Replacing the long-range repulsion in a C₁₁H₁₁ radical with one square by a short-range lower bound

The molecule is C₁₁H₁₁, with the SMILES [CH2]C=CC1=CC(=CC=C)C1=C. Its 11 carbons, numbered in that order, have one π orbital each, and the 11 bonds are 1–2–…–9, 10–11, 4–10 and 6–10. The Hamiltonian is H = −t Σ hᵢⱼ + U Σ nᵢ↑nᵢ↓ + Σ Vᵢⱼ(nᵢ − 1)(nⱼ − 1), where hᵢⱼ = Σσ (c†ᵢσ cⱼσ + h.c.) hops along a bond. Here t = 2.4 eV and U = 11.13 eV. The geometry is idealized as flat, with bonds of 1.4 Å, regular rings, radial bonds from the rings and 120° angles in the chains; 1–2–3–4, 2–3–4–10, 10–6–7–8 and 6–7–8–9 are trans. The last sum has each pair of atoms once. At r Å apart, Vᵢⱼ is the Mataga–Nishimoto form U/(1 + Ur/14.4) rounded to 0.01 eV, which at the shortest distances gives 5.35 eV at 1.40 Å, 4.40 eV at 1.98 Å and 3.87 eV at 2.425 Å.

E₀ is the lowest energy of this finite Pariser–Parr–Pople model with 11 π electrons. How much of the repulsion can a short-range model keep, while staying below it as an operator?

Bounds are rounded outwards (lower ones down, upper ones up), and the uniform repulsion W is rounded down. Errors come from the printed numbers.

Up to one-body terms the repulsion is ½Σᵢⱼ Vᵢⱼnᵢnⱼ, with Vᵢᵢ = U. Some of its rows are:
atom 1: 11.13, 5.35, 3.87, 2.88, 2.49, 2.09, 1.74, 1.62, 1.40, 2.29, 2.04
atom 2: 5.35, 11.13, 5.35, 3.87, 3.28, 2.59, 2.09, 1.93, 1.62, 2.83, 2.38
atom 3: 3.87, 5.35, 11.13, 5.35, 3.71, 3.08, 2.37, 2.09, 1.74, 3.71, 3.08
atom 4: 2.88, 3.87, 5.35, 11.13, 5.35, 4.40, 3.08, 2.59, 2.09, 5.35, 3.71
atom 5: 2.49, 3.28, 3.71, 5.35, 11.13, 5.35, 3.71, 3.28, 2.49, 4.40, 3.08
atom 10: 2.29, 2.83, 3.71, 5.35, 4.40, 5.35, 3.71, 2.83, 2.29, 11.13, 5.35

Put xᵢ = nᵢ − 1, so that Σxᵢ = 0; all eigenvalues below are on such neutral vectors. If V − W is positive semidefinite on them, dropping ½x·(V − W)x can only lower the energy. This is Onsager's argument, and it leaves the repulsion W and a one-body potential. The simpler model's ground state, tried in the full H, also gives an upper bound. A uniform on-site W can be as large as V's least eigenvalue, 4.495 eV, whose charge pattern is (0.02, −0.12, 0.24, −0.47, 0.35, −0.47, 0.24, −0.12, 0.02, 0.50, −0.19). With W = 4.49 eV, the dropped term's mean in H's numerical ground state is spread over V's eigenvectors as follows.

eigenvalue v | ⟨x²⟩ along it | ½(v − 4.49)⟨x²⟩
4.495 | 0.5237 | 0.001
4.947 | 0.4854 | 0.111
5.228 | 0.4485 | 0.165
5.580 | 0.4168 | 0.227
5.753 | 0.4196 | 0.265
6.707 | 0.2847 | 0.316
7.867 | 0.1918 | 0.324
8.920 | 0.1546 | 0.342
12.481 | 0.0768 | 0.307
16.026 | 0.0410 | 0.236

A small semidefinite program then chooses, for each of three ranges, a W that is positive semidefinite on neutral vectors and makes that mean nearly least, and V − W ⪰ 0 is checked exactly after rounding. The table has one entry of each symmetry class where some W isn't 0.

atom or pair | V | W on-site | W up to one bond | W up to two bonds
1 | 11.13 | 7.06 | 7.48 | 8.77
2 | 11.13 | 3.90 | 6.29 | 7.52
3 | 11.13 | 5.51 | 5.98 | 6.43
4 | 11.13 | 3.62 | 5.66 | 6.87
5 | 11.13 | 5.57 | 6.54 | 6.72
10 | 11.13 | 4.23 | 5.19 | 7.48
11 | 11.13 | 5.85 | 7.12 | 7.93
1–2 | 5.35 | 0 | 1.30 | 2.50
2–3 | 5.35 | 0 | 0.55 | 1.36
3–4 | 5.35 | 0 | 0.76 | 1.04
4–5 | 5.35 | 0 | 0.69 | 1.28
4–10 | 5.35 | 0 | 0.31 | 1.62
10–11 | 5.35 | 0 | 0.67 | 2.06
1–3 | 3.87 | 0 | 0 | 0.65
2–4 | 3.87 | 0 | 0 | 0.23
3–5 | 3.71 | 0 | 0 | −0.10
3–10 | 3.71 | 0 | 0 | 0.21
4–6 | 4.40 | 0 | 0 | 0.81
4–11 | 3.71 | 0 | 0 | 0.45
5–10 | 4.40 | 0 | 0 | 0.64

Each interacting model's energy is certified by Barta's inequality in Lieb's cone of spin-reflection-positive states, in about 2.7 s. The best determinant found gives −17.029 eV, which is 2.142 eV above the last row's upper bound. Errors are measured from that bound, as shares of this correlation energy.

W | largest eigenvalue of V − W | dropped term's mean in H's state | Σ⟨nᵢ↑nᵢ↓⟩ in the simpler model | E₀ ≥ | E₀ ≤ | lower bound's error
none (Hartree) | 16.03 | 9.126 | 2.70 | −32.000 | −15.110 | 599%
uniform on-site | 11.54 | 2.294 | 1.84 | −21.820 | −18.722 | 124%
on-site | 10.91 | 1.645 | 1.72 | −21.050 | −18.876 | 88%
up to one bond | 8.15 | 0.740 | 1.62 | −19.977 | −19.094 | 38%
up to two bonds | 5.54 | 0.354 | 1.57 | −19.543 | −19.151 | 17%
all of V | 0.00 | 0.000 | 1.52 | −19.172 | −19.171 | –

Cutting V off in the fluctuations x, while keeping the one-body potential, isn't safe. Taking U alone or U and the bonds' Vᵢⱼ as W leaves least eigenvalues of −6.64 and −7.83 eV in V − W, and gives energies of about −13.184 and −19.370 eV, the first of which is above E₀.